Bose–Hubbard model on the chain with third neighbours at fixed chemical potential: moment bootstrap

Each site of the infinite chain with third neighbours (short bonds join i to i + 1, and long bonds i to i + 3) holds any number of bosons, n = b†b. A site has 2 short bonds and 2 long bonds.
H = −Σ_short (b_i†b_j + h.c.) − ¼ Σ_long (b_i†b_j + h.c.) + 10 Σ n_i(n_i − 1) − 4 Σ n_i.
Bound e, the lowest energy per site over all particle numbers.

Bounds and proved ranges are rounded outwards (lower ends down, upper ends up). Gaps come from the rounded bounds.

For a first lower bound, dropping (b_i − b_j)†(b_i − b_j) ≥ 0 from every bond leaves 10n(n − 1) − (13/2)n on each site. For n = 0, 1, 2, … this convex function starts 0, −13/2, 7, 81/2, so e ≥ −13/2.

Trial states give the upper bounds −4 from mean-field theory, which has n = 1; −4.1537 from a product of clusters of 4 sites; −4.1197, −4.2139, −4.2189 and −4.2190 from matrix-product states of bond dimension 2, 4, 8 and 12.

The bootstrap works with the moments of a large periodic lattice's ground state, which stays a ground state when averaged over the space group, complex conjugation and the global phase. Let 1 be a neighbour of site 0 across a short bond and 2 be a neighbour across a long bond, and average over the choices. Then
e = −4⟨n⟩ + 10⟨b†²b²⟩ − 2⟨b₀†b₁⟩ − ½⟨b₀†b₂⟩.
Minimizing this under constraints that the ground state obeys gives a lower bound. For any operators O, the matrix ⟨O†O′⟩ is positive (positivity), and ⟨[H, O]⟩ = 0 (stationarity). As no O can lower the energy, the matrix G(O, O′) = ½⟨O†[H, O′] + O′†[H, O]⟩ is positive too (stability). For example,
G(b, b) = 4⟨n⟩ − 20⟨b†²b²⟩ + 2⟨b₀†b₁⟩ + ½⟨b₀†b₂⟩
G(b†, b†) = −4 + 36⟨n⟩ + 20⟨b†²b²⟩ − 2⟨b₀†b₁⟩ − ½⟨b₀†b₂⟩
G(n, n) = 2⟨b₀†b₁⟩ + ½⟨b₀†b₂⟩
G(b², b²) = −12⟨b†²b²⟩ − 40⟨b†³b³⟩ + 4⟨b₀†²b₀b₁⟩ + ⟨b₀†²b₀b₂⟩
G(b†b², b†b²) = −16⟨b†²b²⟩ − 56⟨b†³b³⟩ − 20⟨b†⁴b⁴⟩ + 4⟨b₀†²b₀b₁⟩ + ⟨b₀†²b₀b₂⟩ + 2⟨b₀†³b₀²b₁⟩ + ½⟨b₀†³b₀²b₂⟩
G(b†², b†²) = 24 + 288⟨n⟩ + 252⟨b†²b²⟩ + 40⟨b†³b³⟩ − 8⟨b₀†b₁⟩ − 2⟨b₀†b₂⟩ − 4⟨b₀†²b₀b₁⟩ − ⟨b₀†²b₀b₂⟩
G(b, b†b²) = −16⟨b†²b²⟩ − 20⟨b†³b³⟩ + 2⟨b₀†²b₀b₁⟩ + ½⟨b₀†²b₀b₂⟩

The first rung is positivity for the operators 1, b₀², b₀³, and b, b† and n on site 0 and its 4 neighbours. Later rungs add stationarity and stability, which grow with the moments in use, and these groups of operators with their adjoints (not counting any that the first rung has):
hops (8 operators): b_i†b_j, n_j on bonds at site 0
far (48 operators): b within five steps
two-step (24 operators): b_i†b_k for two-step paths that contain site 0
cubics (42 operators): b_i, n_i b_i, n_i b_j, b_i†b_j² on the hops' bonds
pairs (17 operators): b_i², b_i b_j there
quartics (25 operators): b_i†²b_i², b_i†²b_i b_j, n_i n_j there
integers: ⟨O†(n₀ − m)(n₀ − m − 1)O′⟩ is positive, for m = 0…3 and O of degree 2 or less
Each dual certificate is checked in interval arithmetic. Its residual is controlled by a priori bounds ⟨b†ᵏbᵏ⟩ ≤ 1.4, 0.44, 0.11, 0.041, … for k = 1, 2, …, which follow from G(bᵏ, bᵏ) ≥ 0.

Each row keeps the earlier constraints. Where there was a choice, the first column shows the gap that each candidate would leave, and the best was taken. Gaps to −4.2190 are relative to the size of the best trial state's hopping energy, which is 0.451.
gap if added | added | moments | largest matrix | e ≥ | gap | seconds (other candidates excluded)
– | first rung | 13 | 6 | −6.5001 | 506% | 0.02
– | stationarity and stability | 21 | 6 | −6.5001 | 506% | 0.03
hops 134%, far 506%, two-step 325%, cubics 24%, pairs 506%, quartics 506%, integers 504%* | cubics | 123 | 26 | −4.3255 | 24% | 0.09
hops 23%, far 14%, two-step 23%, pairs 18%, quartics 23%, integers 14% | far | 267 | 50 | −4.2799 | 14% | 0.4
hops 13%, two-step 13%, pairs 4.4%, quartics 13%, integers 4.0% | integers | 332 | 50 | −4.2370 | 4.0% | 0.7
hops 4.0%, two-step 4.0%, pairs 3.9%, quartics 4.0% | pairs | 387 | 50 | −4.2365 | 3.9% | 2
hops 3.9%*, two-step 3.9%, quartics 3.7% | quartics | 449 | 50 | −4.2358 | 3.7% | 0.9
hops 3.4%, two-step 3.6% | hops | 1487 | 50 | −4.2344 | 3.4% | 9
– | two-step | 1653 | 63 | −4.2314 | 2.7% | 11
The last rung has 202 stationarity equations. Its gap is 40% without stability, 4.9% without far, 4.8% without cubics, 3.9%* without quartics, 3.6% without hops, 3.4% without two-step, 3.1% without integers, 2.9% without stationarity and 2.8% without pairs. An asterisk means that the solver stalled short of the optimum, and the entry is the best that was certified with those constraints or some of them.

Some optimal moments of the first and last rungs follow. They are uncertified, and quantities at an optimum use their unrounded values. Extremizing a moment on the last rung, with the energy held below the best trial state's, proves a range for it. A dash marks a first-rung moment that isn't in e, or a range that wasn't calculated.
moment | first rung | last rung | proved range
⟨n⟩ | 1.000 | 0.995 | 0.980 to 1.001
⟨b†²b²⟩ | 0.0000 | 0.0243 | 0.0210 to 0.0269
⟨b₀†b₁⟩ | 1.000 | 0.225 | 0.202 to 0.245
⟨b₀†b₂⟩ | 1.000 | 0.094 | –
⟨n₀n₁⟩ | – | 0.978 | –
⟨b†³b³⟩ | – | 0.0002 | –
At the last optimum, G(b, b†b²)² ≤ G(b, b) G(b†b², b†b²) reads 0.151² ≤ 3.99 × 0.0884. The bounds leave open whether the density is exactly 1. Maximizing e under the same constraints, with no trial state, gives e ≤ −4.1334. In all, −4.2314 ≤ e ≤ −4.2190. Fitted to the last rung's moments, the operator A ≈ b₀ + 22n₀b₀ − 1.94 Σ_short b_j − 0.7 Σ_long b_j − 0.29n₀ Σ_short b_j + 0.16n₀ Σ_long b_j − 2.02 Σ_short n_j b_j + 0.33 Σ_long n_j b_j has ⟨A†A⟩ = 0.059 before rounding, against 0.99 for its first term alone, so its square is a nearly tight constraint.

With stationarity, stability, cubics, far and integers added, at other chemical potentials:
coefficient of Σ n | e ≥ | trial state's e | ⟨n⟩
1 | −0.412 | −0.345 | 0.27 to 0.54
−9 | −9.235 | −9.219 | 0.9966 to 1.0066
−14 | −14.270 | −14.219 | 0.99 to 1.13